Densest packings on the triangular lattice that avoid given separations

The infinite triangular lattice consists of the integer points (x, y), with metric R² = x² + xy + y². Each site has an occupation n = 0 or 1. Pairs fall into symmetry classes, and no two particles may form a pair of an excluded class.

class | R² | example | pairs per site
1 | 1 | (0,0) to (1,0) | 3
2 | 3 | (0,0) to (1,1) | 3
3 | 4 | (0,0) to (2,0) | 3
4 | 7 | (0,0) to (2,1) | 6
5 | 9 | (0,0) to (3,0) | 3
6 | 12 | (0,0) to (2,2) | 3
7 | 13 | (0,0) to (3,1) | 6
8 | 16 | (−3,0) to (1,0) | 3

Bound the greatest density θ of this hard-core gas, over all configurations, when the excluded classes are {1, 2, 3, 4, 5}, {1, 2, 3, 4, 5, 6}, {1, 2, 3, 4, 5, 6, 7} or {1, 2, 3, 4, 5, 6, 7, 8}.

An inequality that holds in every state of a small cluster can be averaged over all the cluster's symmetry images. That makes it a linear constraint on θ = ⟨n⟩ in any configuration, periodic or not. Below, a, b, c, … are the values on a cluster's sites, in order, and brackets give the classes of their pairs.

Excluding {1, 2, 3, 4, 5}.
On the pair a (0,0), b (1,0) [excluded], ⟨(1−a)(1−b)⟩ = 1 − 2θ ≥ 0. Hence θ ≤ 1/2.
On the equilateral triangle a (0,0), b (1,0), c (0,1) [all pairs excluded], only one particle fits, so 1 − 3θ ≥ 0. Hence θ ≤ 1/3.
On a (0,−1), b (1,−1), c (2,−1), d (−1,0), e (0,0), f (1,0), g (2,0), k (−1,1), l (0,1), m (1,1), o (−1,2), p (0,2) [all pairs excluded], only one particle fits, so 1 − 12θ ≥ 0. Hence θ ≤ 1/12.
With particles only at (0,0), with periods (2,2), (−2,4) (12-site 2√3×2√3 cell), θ = 1/12 is attained.

Excluding {1, 2, 3, 4, 5, 6}.
On a (2,−1), b (0,0), c (1,0), d (2,0), e (3,0), f (0,1), g (1,1), k (2,1), l (−1,2), m (0,2), o (1,2), p (2,2), r (0,3) [all pairs excluded], only one particle fits, so 1 − 13θ ≥ 0. Hence θ ≤ 1/13.
With particles only where 3x − y ≡ 0 mod 13 (13-site √13×√13 cell), θ = 1/13 is attained.

Excluding {1, 2, 3, 4, 5, 6, 7}.
On a (1,−1), b (2,−1), c (3,−1), d (0,0), e (1,0), f (2,0), g (3,0), k (−1,1), l (0,1), m (1,1), o (2,1), p (−1,2), r (0,2), s (1,2), t (2,2), u (0,3) [all pairs excluded], only one particle fits, so 1 − 16θ ≥ 0. Hence θ ≤ 1/16.
With particles only at (0,0), with periods (4,0), (0,4) (16-site 4×4 cell), θ = 1/16 is attained.

Excluding {1, 2, 3, 4, 5, 6, 7, 8}.
On a (1,−1), b (2,−1), c (3,−1), d (0,0), e (1,0), f (2,0), g (3,0), k (−1,1), l (0,1), m (1,1), o (2,1), p (3,1), r (−1,2), s (0,2), t (1,2), u (2,2), v (−1,3), w (0,3), β (1,3) [all pairs excluded], only one particle fits, so 1 − 19θ ≥ 0. Hence θ ≤ 1/19.
With particles only where 2x − 3y ≡ 0 mod 19 (19-site √19×√19 cell), θ = 1/19 is attained.

excluded classes | sites in the largest cluster that the bound uses | upper bound | packing's density | gap relative to that density
{1, 2, 3, 4, 5} | 12 | 1/12 | 1/12 | 0
{1, 2, 3, 4, 5, 6} | 13 | 1/13 | 1/13 | 0
{1, 2, 3, 4, 5, 6, 7} | 16 | 1/16 | 1/16 | 0
{1, 2, 3, 4, 5, 6, 7, 8} | 19 | 1/19 | 1/19 | 0